What an optimal T2′ certificate looks like

Example 1: dimethylamine with its N–C3 bond stretched to 1.70 Å, in 6-31G

Dimethylamine (C₂H₇N, SMILES CNC, with its heavy atoms numbered from the left), with its N–C3 bond stretched from 1.45 to 1.70 Å. Its nuclei are fixed at these points, in Å:
C1 −0.021 0.279 −1.259
N 0.147 −0.604 −0.124
C3 −0.018 0.204 1.363
H4 0.074 −0.299 −2.176
H5 −0.99 0.803 −1.269
H6 0.771 1.028 −1.236
H7 −0.534 −1.357 −0.177
H8 0.775 0.949 1.443
H9 −0.985 0.718 1.48
H10 0.097 −0.514 2.173
We keep 20 electrons in 38 localized RHF/6-31G orbitals, and freeze 6 core electrons. Filled in Hartree–Fock: 1 = σ(C1–N), 2 = σ(C1–H4), 3 = σ(C1–H5), 4 = σ(C1–H6), 5 = sp(N), 6 = σ(N–C3), 7 = σ(N–H7), 8 = σ(C3–H8), 9 = σ(C3–H9), 10 = σ(C3–H10). Empty: 11 = σ*(C1–N), 12 = σ*(C1–H4), 13 = σ*(C1–H5), 14 = σ*(C1–H6), 15 = σ*(N–C3), 16 = σ*(N–H7), 17 = σ*(C3–H8), 18 = σ*(C3–H9), 19 = σ*(C3–H10). Outer (empty, and beyond the valence shells): 20–23 = s, px, py, pz on C1; 24–27 = s, px, py, pz on N; 28–31 = s, px, py, pz on C3; 32 = s on H4; 33 = s on H5; 34 = s on H6; 35 = s on H7; 36 = s on H8; 37 = s on H9; 38 = s on H10.

H is the Hamiltonian in these orbitals, defined by its integrals rounded to doubles, and E₀ is its lowest singlet energy, in this finite basis and not the continuum. Energies are in millihartree, measured from the Hartree–Fock energy, rounded to −134.15236 hartree. Hartree–Fock means the solution that our iterations reach, which need not be the lowest. Bounds are proved, rounding errors included, and other numbers are only computed. The bounds are rounded outwards, and the windows between them come from the printed numbers. A solve can stop short of its optimum, usually by under 0.1 millihartree, so two solves of the same program can differ slightly.

A lower bound L comes from a semidefinite program that writes H − L as a sum of squares, plus terms that vanish at this electron number and spin. The P, Q and G conditions supply the squares O†O in which O is a sum of terms a_p a_q (P), of terms a†_p a†_q (Q), or of terms a†_p a_q and a constant (G). The T2′ condition supplies (C + u)†(C + u) + (C + v)(C + v)†, whose three-body parts cancel. Here C is a sum of cubic terms a†_p a_q a_r, and u and v are sums of single annihilators. We use the doublet part of T2′, in which C has spin ½ and is a sum of terms E_pq a_r, where E_pq = a†_p↑ a_q↑ + a†_p↓ a_q↓. The dual program minimizes the energy over one- and two-electron density matrices that give the vanishing terms a zero mean and no allowed square a negative one. No real state need have these relaxed density matrices. A square's mean is a quadratic form in its coefficients, so each condition says that this form's matrix has no negative eigenvalue. To write it, we normal-order the terms with respect to Hartree–Fock, and count distinct products of spin-orbital operators as orthonormal.

An upper bound comes from a trial state, for which we try two or more choices of orbitals and starting point, suggested by a rough solve with T2′, and keep the most promising. Apart from the bound, we compute the state's second-order perturbation correction, from a random sample of its terms if there are too many to sum. After the rough solve, each solve starts near the trial state's density matrices or from an earlier solution, so a relaxed value that hardly affects the lower bound can stay too close to the trial state's.

A selected-CI trial state of about 500,000 determinants in localized orbitals gives E₀ ≤ −337.8, and second-order perturbation theory would lower its energy by 8.9. P, Q and G give E₀ ≥ −456.1, so the window between the bounds is 118.3 wide. Adding T2′ gives E₀ ≥ −351.1, a window of 13.3.

Where the energy is. The pair energy of two occupied orbitals is the mean of the terms of H that move an electron from each into the empty orbitals.
pair (a selection) | in the trial state | relaxed, with P, Q and G | relaxed, with T2′ too
1,1: σ(C1–N), σ(C1–N) | −15.9 | −22.2 | −16.3
3,3: σ(C1–H5), σ(C1–H5) | −18.4 | −24.2 | −18.9
4,4: σ(C1–H6), σ(C1–H6) | −18.3 | −24.0 | −18.9
6,6: σ(N–C3), σ(N–C3) | −23.0 | −28.7 | −23.5
7,7: σ(N–H7), σ(N–H7) | −18.8 | −25.5 | −19.4
8,8: σ(C3–H8), σ(C3–H8) | −18.3 | −23.9 | −18.8
9,9: σ(C3–H9), σ(C3–H9) | −18.4 | −24.1 | −19.0

Where the slack is. The certificate isn't unique, since a conserved quantity such as N̂ times an annihilator can be moved between C and u and v. We move all of those out of C, which makes its coefficients traceless. A block's weight is the sum of its squared coefficients, its rank counts its orthogonal squares that weigh over 1 millihartree, and its slack is the mean of its squares in the trial state. The slacks add up to the window, apart from rounding. A spin multiplet of squares counts once in the rank, and in full in the weight. With T2′, the ranks can depend on how many squares our solver starts with, and need not be what the optimum requires. With P, Q and G alone:
block | rank | weight | slack
singlet P | 385 | 22000 | 11.35
triplet P | 294 | 41000 | 10.93
singlet Q | 24 | 2400 | 7.59
triplet Q | 2 | 260 | 0.87
singlet G | 278 | 43000 | 67.52
triplet G | 160 | 20000 | 19.95
With T2′:
block | rank | weight | slack
singlet P | 139 | 10000 | 0.25
triplet P | 109 | 7800 | 0.02
singlet Q | 3 | 270 | 0.08
triplet Q | 0 | under 1 | 0.00
singlet G | 22 | 2900 | 1.59
triplet G | 11 | 220 | 0.00
T2′ | 41 | 54000 | 11.21

Dressed annihilators. The Hartree–Fock state is annihilated by a_s if s is empty and by a†_s if s is filled. So call a_s the leading term of s, in u if s is empty and in v if it is filled. Let Z be the Gram matrix of the T2′ squares' coefficients, shared equally between the two spins, and let W be its block on the leading terms. Column s of Z W⁻¹ defines a square τ_s with the coefficient 1 on the leading term of s and 0 on the other leading terms. With no repulsion, W could be f − μ on the empty orbitals and μ − f on the filled ones, for the Fock matrix f and a Fermi level μ. The table compares them, for the valence orbitals and one outer orbital of each type. It then gives, in thousandths, the trial state's mean of the leading term's square alone (n_s or 1 − n_s, for one spin), its mean of τ_s, and the mean of τ_s at the relaxed density matrices of P, Q and G, where a negative value is a violation. We start the solver with each W_ss near |f_ss − μ|. We stop it once the bound has settled, so a W_ss that hardly affects the bound can still be well off its optimal value.
orbital (a selection) | f_ss | W_ss | leading term alone | τ_s | τ_s, relaxed
1 σ(C1–N) | −811 | 546 | 15.6 | 0.75 | −10.8
2 σ(C1–H4) | −659 | 445 | 13.5 | 0.58 | −7.3
3 σ(C1–H5) | −653 | 433 | 13.7 | 0.57 | −5.8
4 σ(C1–H6) | −652 | 434 | 13.6 | 0.56 | −7.0
5 sp(N) | −453 | 196 | 12.2 | 1.16 | 9.7
6 σ(N–C3) | −622 | 392 | 26.7 | 0.99 | −12.5
7 σ(N–H7) | −798 | 552 | 13.7 | 0.60 | −7.2
8 σ(C3–H8) | −669 | 447 | 13.6 | 0.55 | −7.3
9 σ(C3–H9) | −670 | 447 | 13.8 | 0.56 | −6.8
10 σ(C3–H10) | −671 | 452 | 13.6 | 0.55 | −7.2
11 σ*(C1–N) | 616 | 384 | 14.3 | 0.63 | −9.3
12 σ*(C1–H4) | 645 | 446 | 10.6 | 0.35 | −3.1
13 σ*(C1–H5) | 635 | 442 | 11.5 | 0.42 | −4.5
14 σ*(C1–H6) | 643 | 445 | 10.8 | 0.36 | −3.3
15 σ*(N–C3) | 393 | 180 | 25.3 | 1.05 | −11.3
16 σ*(N–H7) | 619 | 407 | 12.0 | 0.40 | −3.9
17 σ*(C3–H8) | 627 | 430 | 10.7 | 0.34 | −3.1
18 σ*(C3–H9) | 616 | 422 | 11.4 | 0.40 | −4.0
19 σ*(C3–H10) | 632 | 434 | 10.6 | 0.33 | −3.0
20 outer s(C1) | 1382 | 1172 | 0.6 | 0.08 | −0.2
21 outer px(C1) | 826 | 661 | 2.0 | 0.19 | −0.9
24 outer s(N) | 1678 | 1433 | 2.0 | 0.13 | −0.6
25 outer px(N) | 1147 | 930 | 5.7 | 0.22 | −1.3
32 outer s(H4) | 894 | 714 | 1.2 | 0.09 | 0.1

Off the diagonal:
orbitals (a selection) | f_st | W_st
1,7 (occupied) | −176 | 153
6,7 (occupied) | −131 | 110
1,6 (occupied) | −125 | 105
8,9 (occupied) | −114 | 102
16,35 (empty) | 408 | 344
12,32 (empty) | 405 | 343
19,38 (empty) | 401 | 338
17,36 (empty) | 400 | 339

Double excitations. If the state has the amplitude t on the excitation i↑ j↓ → a↑ b↓, then to first order τ_a needs the term −t E_bj a_i and τ_i the term t E_jb a_a, in order to vanish on it. First-order perturbation theory with the diagonal of f gives t = −(ai|bj)/Δ, where Δ = f_aa + f_bb − f_ii − f_jj. The trial state's counterpart is ⟨a†_a↑ a†_b↓ a_j↓ a_i↑⟩.
i,j → a,b (a selection) | (ai|bj) | Δ | first-order t | trial state | coefficient in τ_a | in τ_i
1,1 → 11,11: σ(C1–N), σ(C1–N) → σ*(C1–N), σ*(C1–N) | 169 | 2854 | −0.059 | −0.075 | 0.073 | −0.071
1,5 → 11,25: σ(C1–N), sp(N) → σ*(C1–N), outer px(N) | 61 | 3027 | −0.020 | −0.021 | 0.022 | −0.020
1,6 → 11,15: σ(C1–N), σ(N–C3) → σ*(C1–N), σ*(N–C3) | −61 | 2442 | 0.025 | 0.024 | −0.025 | 0.024
1,7 → 11,16: σ(C1–N), σ(N–H7) → σ*(C1–N), σ*(N–H7) | −59 | 2844 | 0.021 | 0.020 | −0.020 | 0.020
2,2 → 32,32: σ(C1–H4), σ(C1–H4) → outer s(H4), outer s(H4) | 75 | 3106 | −0.024 | −0.026 | 0.024 | −0.020
3,3 → 33,33: σ(C1–H5), σ(C1–H5) → outer s(H5), outer s(H5) | 78 | 3106 | −0.025 | −0.027 | 0.026 | −0.021
4,4 → 34,34: σ(C1–H6), σ(C1–H6) → outer s(H6), outer s(H6) | 75 | 3122 | −0.024 | −0.026 | 0.025 | −0.020
5,5 → 15,15: sp(N), sp(N) → σ*(N–C3), σ*(N–C3) | 29 | 1692 | −0.017 | −0.021 | 0.026 | −0.034
5,5 → 25,25: sp(N), sp(N) → outer px(N), outer px(N) | 94 | 3200 | −0.029 | −0.036 | 0.036 | −0.021
6,5 → 15,25: σ(N–C3), sp(N) → σ*(N–C3), outer px(N) | −61 | 2615 | 0.023 | 0.023 | −0.026 | 0.024
6,6 → 15,15: σ(N–C3), σ(N–C3) → σ*(N–C3), σ*(N–C3) | 172 | 2030 | −0.085 | −0.117 | 0.120 | −0.112
6,7 → 15,16: σ(N–C3), σ(N–H7) → σ*(N–C3), σ*(N–H7) | 60 | 2432 | −0.025 | −0.024 | 0.026 | −0.025
7,5 → 16,25: σ(N–H7), sp(N) → σ*(N–H7), outer px(N) | −59 | 3017 | 0.020 | 0.019 | −0.020 | 0.017
7,7 → 16,16: σ(N–H7), σ(N–H7) → σ*(N–H7), σ*(N–H7) | 173 | 2834 | −0.061 | −0.080 | 0.072 | −0.070
7,7 → 35,35: σ(N–H7), σ(N–H7) → outer s(H7), outer s(H7) | 73 | 3500 | −0.021 | −0.021 | 0.021 | −0.019
8,8 → 17,17: σ(C3–H8), σ(C3–H8) → σ*(C3–H8), σ*(C3–H8) | 158 | 2592 | −0.061 | −0.083 | 0.078 | −0.067
8,8 → 36,36: σ(C3–H8), σ(C3–H8) → outer s(H8), outer s(H8) | 75 | 3132 | −0.024 | −0.026 | 0.025 | −0.020
9,9 → 18,18: σ(C3–H9), σ(C3–H9) → σ*(C3–H9), σ*(C3–H9) | 157 | 2572 | −0.061 | −0.083 | 0.077 | −0.070
9,9 → 37,37: σ(C3–H9), σ(C3–H9) → outer s(H9), outer s(H9) | 76 | 3114 | −0.024 | −0.027 | 0.026 | −0.021
10,10 → 19,19: σ(C3–H10), σ(C3–H10) → σ*(C3–H10), σ*(C3–H10) | 158 | 2606 | −0.061 | −0.083 | 0.077 | −0.066
10,10 → 38,38: σ(C3–H10), σ(C3–H10) → outer s(H10), outer s(H10) | 74 | 3114 | −0.024 | −0.026 | 0.024 | −0.020

Other terms. These are the largest coefficients of E_pq a_r in some of the τ_s. Before each we give the integral (sr|pq), to which its product with a†_s contributes.

τ_4, led by σ(C1–H6):
p,q,r | (sr|pq) | coefficient
34,34,4: outer s(H6), outer s(H6), σ(C1–H6) | 495 | −0.21
14,14,4: σ*(C1–H6), σ*(C1–H6), σ(C1–H6) | 633 | −0.18
34,14,34: outer s(H6), σ*(C1–H6), outer s(H6) | −74 | 0.16
34,34,14: outer s(H6), outer s(H6), σ*(C1–H6) | −115 | 0.16
4,4,4: σ(C1–H6), σ(C1–H6), σ(C1–H6) | 684 | −0.12
34,14,14: outer s(H6), σ*(C1–H6), σ*(C1–H6) | −33 | 0.10
14,34,4: σ*(C1–H6), outer s(H6), σ(C1–H6) | 125 | −0.09
14,4,14: σ*(C1–H6), σ(C1–H6), σ*(C1–H6) | 158 | −0.08

τ_6, led by σ(N–C3):
p,q,r | (sr|pq) | coefficient
31,31,15: outer pz(C3), outer pz(C3), σ*(N–C3) | −86 | 0.15
19,19,15: σ*(C3–H10), σ*(C3–H10), σ*(N–C3) | −103 | 0.15
17,17,15: σ*(C3–H8), σ*(C3–H8), σ*(N–C3) | −102 | 0.15
18,18,15: σ*(C3–H9), σ*(C3–H9), σ*(N–C3) | −102 | 0.14
5,5,15: sp(N), sp(N), σ*(N–C3) | 154 | −0.14
9,9,15: σ(C3–H9), σ(C3–H9), σ*(N–C3) | −101 | 0.14
10,10,15: σ(C3–H10), σ(C3–H10), σ*(N–C3) | −100 | 0.14
8,8,15: σ(C3–H8), σ(C3–H8), σ*(N–C3) | −100 | 0.14

How the squares rebuild H. The term a†_s↑ a†_p↓ a_q↓ a_r↑ has the coefficient (sr|pq) in H. The T2′ squares supply it through products of a cubic term with a single operator from u or v, which can carry any of the four indices, and through products of two cubic terms. Up to rounding, the parts in each row add up to the integral.
integral (a selection) | value | single s | single r | single p | single q | two cubic terms | P | Q and G
(1,5|1,5) | 36 | 0 | 3 | 0 | 3 | −2 | 0 | 31
(1,5|24,25) | 30 | 13 | 5 | 1 | 3 | 6 | 0 | 1
(4,34|14,34) | −74 | −15 | −21 | 1 | −25 | 4 | −16 | −1
(5,7|5,7) | 37 | 3 | −1 | 3 | −1 | −5 | 1 | 36
(6,9|15,9) | −17 | 0 | −6 | −1 | −8 | −2 | 0 | 0
(6,15|6,15) | 172 | 41 | 23 | 41 | 23 | 15 | 2 | 26
(7,16|7,16) | 173 | 36 | 35 | 36 | 35 | −6 | 13 | 25
(8,36|17,36) | −74 | −16 | −21 | 1 | −24 | 3 | −16 | −1
(16,35|16,35) | 91 | −4 | −9 | −4 | −9 | −8 | 122 | 1
(17,36|17,36) | 84 | −4 | −17 | −4 | −17 | −8 | 133 | 0

Example 2: dimethylamine with its C3–H10 bond stretched to 2.30 Å, in 6-31G

The definitions and methods carry over from above, with every symbol now referring to this example.

Dimethylamine (C₂H₇N, SMILES CNC, with its heavy atoms numbered from the left), with its C3–H10 bond stretched from 1.09 to 2.30 Å. Its nuclei are fixed at these points, in Å:
C1 −0.022 0.234 −1.245
N 0.142 −0.535 −0.029
C3 −0.027 0.268 1.164
H4 0.096 −0.427 −2.102
H5 −0.998 0.739 −1.319
H6 0.759 0.995 −1.283
H7 −0.526 −1.301 −0.02
H8 0.753 1.03 1.183
H9 −1.003 0.775 1.218
H10 0.213 −1.076 3.015
We keep 20 electrons in 38 localized RHF/6-31G orbitals, and freeze 6 core electrons. Filled in Hartree–Fock: 1 = σ(C1–N), 2 = σ(C1–H4), 3 = σ(C1–H5), 4 = σ(C1–H6), 5 = sp(N), 6 = σ(N–C3), 7 = σ(N–H7), 8 = σ(C3–H8), 9 = σ(C3–H9), 10 = σ(C3–H10). Empty: 11 = σ*(C1–N), 12 = σ*(C1–H4), 13 = σ*(C1–H5), 14 = σ*(C1–H6), 15 = σ*(N–C3), 16 = σ*(N–H7), 17 = σ*(C3–H8), 18 = σ*(C3–H9), 19 = σ*(C3–H10). Outer (empty, and beyond the valence shells): 20–23 = s, px, py, pz on C1; 24–27 = s, px, py, pz on N; 28–31 = s, px, py, pz on C3; 32 = s on H4; 33 = s on H5; 34 = s on H6; 35 = s on H7; 36 = s on H8; 37 = s on H9; 38 = s on H10.

Energies are in millihartree, measured from the Hartree–Fock energy, rounded to −133.98123 hartree.

A selected-CI trial state of about 500,000 determinants in localized orbitals gives E₀ ≤ −383.2, and second-order perturbation theory would lower its energy by 12.1. P, Q and G give E₀ ≥ −515.9, so the window between the bounds is 132.7 wide. Adding T2′ gives E₀ ≥ −401.0, a window of 17.8.

Where the energy is.
pair (a selection) | in the trial state | relaxed, with P, Q and G | relaxed, with T2′ too
1,1: σ(C1–N), σ(C1–N) | −15.3 | −21.9 | −15.8
2,2: σ(C1–H4), σ(C1–H4) | −18.1 | −24.0 | −18.8
3,3: σ(C1–H5), σ(C1–H5) | −18.2 | −24.3 | −18.9
4,4: σ(C1–H6), σ(C1–H6) | −18.2 | −24.1 | −18.9
5,6: sp(N), σ(N–C3) | −11.3 | −16.2 | −12.5
6,6: σ(N–C3), σ(N–C3) | −15.9 | −22.6 | −16.4
7,7: σ(N–H7), σ(N–H7) | −18.7 | −25.6 | −19.4
8,8: σ(C3–H8), σ(C3–H8) | −18.2 | −24.7 | −18.8
9,9: σ(C3–H9), σ(C3–H9) | −18.2 | −24.8 | −18.9
10,10: σ(C3–H10), σ(C3–H10) | −58.6 | −59.8 | −58.9

Where the slack is. With P, Q and G alone:
block | rank | weight | slack
singlet P | 392 | 22000 | 12.83
triplet P | 290 | 40000 | 11.45
singlet Q | 28 | 2300 | 8.65
triplet Q | 3 | 260 | 0.86
singlet G | 287 | 42000 | 76.66
triplet G | 163 | 20000 | 22.14
With T2′:
block | rank | weight | slack
singlet P | 135 | 9900 | 0.31
triplet P | 103 | 6600 | 0.02
singlet Q | 4 | 440 | 0.14
triplet Q | 0 | under 1 | 0.00
singlet G | 27 | 3000 | 2.15
triplet G | 12 | 160 | 0.00
T2′ | 41 | 56000 | 15.04

Dressed annihilators.
orbital (a selection) | f_ss | W_ss | leading term alone | τ_s | τ_s, relaxed
1 σ(C1–N) | −841 | 480 | 15.5 | 1.17 | −12.4
2 σ(C1–H4) | −682 | 372 | 13.2 | 0.77 | −7.8
3 σ(C1–H5) | −681 | 364 | 13.4 | 0.82 | −6.3
4 σ(C1–H6) | −680 | 365 | 13.3 | 0.76 | −7.5
5 sp(N) | −468 | 111 | 12.9 | 3.12 | 8.2
6 σ(N–C3) | −849 | 475 | 15.8 | 1.04 | −12.1
7 σ(N–H7) | −813 | 469 | 13.5 | 0.82 | −7.8
8 σ(C3–H8) | −715 | 377 | 13.8 | 0.80 | −8.1
9 σ(C3–H9) | −721 | 379 | 13.9 | 0.89 | −7.3
10 σ(C3–H10) | −340 | 89 | 164.4 | 3.44 | −11.7
11 σ*(C1–N) | 585 | 447 | 14.8 | 0.91 | −9.7
12 σ*(C1–H4) | 620 | 516 | 10.6 | 0.48 | −3.3
13 σ*(C1–H5) | 610 | 510 | 11.3 | 0.56 | −4.8
14 σ*(C1–H6) | 617 | 513 | 10.5 | 0.46 | −3.4
15 σ*(N–C3) | 579 | 448 | 14.9 | 0.86 | −10.9
16 σ*(N–H7) | 595 | 474 | 11.7 | 0.54 | −3.8
17 σ*(C3–H8) | 601 | 503 | 11.4 | 0.52 | −4.8
18 σ*(C3–H9) | 587 | 493 | 12.9 | 0.63 | −5.7
19 σ*(C3–H10) | 107 | 74 | 158.8 | 3.95 | −11.2
20 outer s(C1) | 1369 | 1251 | 0.6 | 0.10 | −0.2
21 outer px(C1) | 807 | 733 | 1.9 | 0.23 | −0.9
24 outer s(N) | 1691 | 1537 | 1.7 | 0.15 | −0.6
25 outer px(N) | 1143 | 1010 | 5.2 | 0.28 | −1.1
32 outer s(H4) | 877 | 787 | 1.1 | 0.12 | 0.1

Off the diagonal:
orbitals (a selection) | f_st | W_st
6,7 (occupied) | −161 | 140
1,7 (occupied) | −161 | 139
1,6 (occupied) | −153 | 129
8,9 (occupied) | −128 | 112
16,35 (empty) | 406 | 344
12,32 (empty) | 403 | 340
14,34 (empty) | 402 | 342
17,36 (empty) | 397 | 336

Double excitations.
i,j → a,b (a selection) | (ai|bj) | Δ | first-order t | trial state | coefficient in τ_a | in τ_i
1,1 → 11,11: σ(C1–N), σ(C1–N) → σ*(C1–N), σ*(C1–N) | 166 | 2852 | −0.058 | −0.073 | 0.072 | −0.067
2,2 → 12,12: σ(C1–H4), σ(C1–H4) → σ*(C1–H4), σ*(C1–H4) | 158 | 2604 | −0.061 | −0.082 | 0.077 | −0.065
2,2 → 32,32: σ(C1–H4), σ(C1–H4) → outer s(H4), outer s(H4) | 74 | 3118 | −0.024 | −0.025 | 0.024 | −0.018
3,3 → 33,33: σ(C1–H5), σ(C1–H5) → outer s(H5), outer s(H5) | 77 | 3124 | −0.025 | −0.027 | 0.026 | −0.018
4,4 → 14,14: σ(C1–H6), σ(C1–H6) → σ*(C1–H6), σ*(C1–H6) | 158 | 2594 | −0.061 | −0.083 | 0.077 | −0.067
4,4 → 34,34: σ(C1–H6), σ(C1–H6) → outer s(H6), outer s(H6) | 75 | 3142 | −0.024 | −0.025 | 0.025 | −0.018
5,5 → 25,25: sp(N), sp(N) → outer px(N), outer px(N) | 92 | 3222 | −0.029 | −0.034 | 0.034 | −0.002
5,10 → 19,19: sp(N), σ(C3–H10) → σ*(C3–H10), σ*(C3–H10) | −2 | 1022 | 0.002 | 0.024 | −0.033 | 0.038
6,6 → 15,15: σ(N–C3), σ(N–C3) → σ*(N–C3), σ*(N–C3) | 171 | 2856 | −0.060 | −0.075 | 0.073 | −0.071
7,7 → 16,16: σ(N–H7), σ(N–H7) → σ*(N–H7), σ*(N–H7) | 173 | 2816 | −0.061 | −0.080 | 0.073 | −0.070
8,8 → 17,17: σ(C3–H8), σ(C3–H8) → σ*(C3–H8), σ*(C3–H8) | 159 | 2632 | −0.060 | −0.082 | 0.074 | −0.065
8,8 → 36,36: σ(C3–H8), σ(C3–H8) → outer s(H8), outer s(H8) | 72 | 3200 | −0.022 | −0.025 | 0.022 | −0.018
9,9 → 18,18: σ(C3–H9), σ(C3–H9) → σ*(C3–H9), σ*(C3–H9) | 157 | 2616 | −0.060 | −0.081 | 0.072 | −0.068
9,9 → 37,37: σ(C3–H9), σ(C3–H9) → outer s(H9), outer s(H9) | 73 | 3188 | −0.023 | −0.025 | 0.022 | −0.017
10,10 → 11,19: σ(C3–H10), σ(C3–H10) → σ*(C1–N), σ*(C3–H10) | 10 | 1372 | −0.007 | −0.031 | 0.024 | −0.047
10,10 → 18,19: σ(C3–H10), σ(C3–H10) → σ*(C3–H9), σ*(C3–H10) | 11 | 1374 | −0.008 | −0.031 | 0.019 | −0.045
10,10 → 19,19: σ(C3–H10), σ(C3–H10) → σ*(C3–H10), σ*(C3–H10) | 164 | 894 | −0.183 | −0.342 | 0.268 | −0.433

Other terms.

τ_1, led by σ(C1–N):
p,q,r | (sr|pq) | coefficient
11,11,1: σ*(C1–N), σ*(C1–N), σ(C1–N) | 658 | −0.10
12,12,11: σ*(C1–H4), σ*(C1–H4), σ*(C1–N) | 92 | −0.09
14,14,11: σ*(C1–H6), σ*(C1–H6), σ*(C1–N) | 92 | −0.09
13,13,11: σ*(C1–H5), σ*(C1–H5), σ*(C1–N) | 91 | −0.09
23,23,11: outer pz(C1), outer pz(C1), σ*(C1–N) | 72 | −0.09
1,1,1: σ(C1–N), σ(C1–N), σ(C1–N) | 726 | −0.09
5,5,11: sp(N), sp(N), σ*(C1–N) | −140 | 0.09
3,3,11: σ(C1–H5), σ(C1–H5), σ*(C1–N) | 90 | −0.08

τ_6, led by σ(N–C3):
p,q,r | (sr|pq) | coefficient
31,31,15: outer pz(C3), outer pz(C3), σ*(N–C3) | −79 | 0.09
5,5,15: sp(N), sp(N), σ*(N–C3) | 140 | −0.08
15,15,6: σ*(N–C3), σ*(N–C3), σ(N–C3) | 669 | −0.08
6,6,6: σ(N–C3), σ(N–C3), σ(N–C3) | 736 | −0.08
17,17,15: σ*(C3–H8), σ*(C3–H8), σ*(N–C3) | −90 | 0.08
18,18,15: σ*(C3–H9), σ*(C3–H9), σ*(N–C3) | −89 | 0.08
30,30,15: outer py(C3), outer py(C3), σ*(N–C3) | −72 | 0.08
9,9,15: σ(C3–H9), σ(C3–H9), σ*(N–C3) | −92 | 0.08

τ_10, led by σ(C3–H10):
p,q,r | (sr|pq) | coefficient
10,19,19: σ(C3–H10), σ*(C3–H10), σ*(C3–H10) | 164 | −0.43
10,10,10: σ(C3–H10), σ(C3–H10), σ(C3–H10) | 430 | −0.37
38,38,10: outer s(H10), outer s(H10), σ(C3–H10) | 434 | −0.33
10,19,10: σ(C3–H10), σ*(C3–H10), σ(C3–H10) | −28 | 0.29
38,38,19: outer s(H10), outer s(H10), σ*(C3–H10) | −174 | 0.28
31,31,19: outer pz(C3), outer pz(C3), σ*(C3–H10) | 96 | −0.21
19,19,10: σ*(C3–H10), σ*(C3–H10), σ(C3–H10) | 432 | −0.19
28,28,19: outer s(C3), outer s(C3), σ*(C3–H10) | 95 | −0.18

τ_19, led by σ*(C3–H10):
p,q,r | (sr|pq) | coefficient
10,10,19: σ(C3–H10), σ(C3–H10), σ*(C3–H10) | 432 | 0.54
38,38,10: outer s(H10), outer s(H10), σ(C3–H10) | −174 | −0.45
10,19,10: σ(C3–H10), σ*(C3–H10), σ(C3–H10) | 164 | 0.42
38,38,19: outer s(H10), outer s(H10), σ*(C3–H10) | 415 | 0.37
19,19,19: σ*(C3–H10), σ*(C3–H10), σ*(C3–H10) | 479 | 0.30
10,10,10: σ(C3–H10), σ(C3–H10), σ(C3–H10) | −28 | −0.27
19,10,10: σ*(C3–H10), σ(C3–H10), σ(C3–H10) | 164 | 0.27
31,31,19: outer pz(C3), outer pz(C3), σ*(C3–H10) | 372 | 0.24

How the squares rebuild H.
integral (a selection) | value | single s | single r | single p | single q | two cubic terms | P | Q and G
(3,33|13,33) | −74 | −13 | −23 | 0 | −25 | 4 | −15 | −1
(5,6|5,6) | 37 | 2 | −2 | 2 | −2 | −2 | 0 | 39
(5,6|5,15) | 25 | 4 | −1 | 3 | 14 | 1 | 0 | 4
(5,6|24,25) | 30 | 2 | 15 | 8 | 0 | 4 | 0 | 1
(5,7|5,16) | 25 | 3 | 1 | 3 | 16 | 1 | 0 | 2
(5,7|24,25) | 21 | −2 | 14 | 8 | −2 | 2 | 0 | 0
(6,7|6,7) | 23 | 0 | 2 | 0 | 2 | −2 | 0 | 21
(6,15|6,15) | 171 | 31 | 36 | 31 | 36 | 3 | 2 | 31
(7,16|7,16) | 173 | 30 | 40 | 30 | 40 | −5 | 12 | 25
(10,19|38,19) | −84 | −13 | −3 | −26 | −4 | −15 | −21 | −1
(16,35|16,35) | 92 | −4 | −4 | −4 | −4 | −6 | 113 | 2
(19,38|19,38) | 94 | 0 | 44 | 0 | 44 | −5 | 11 | 0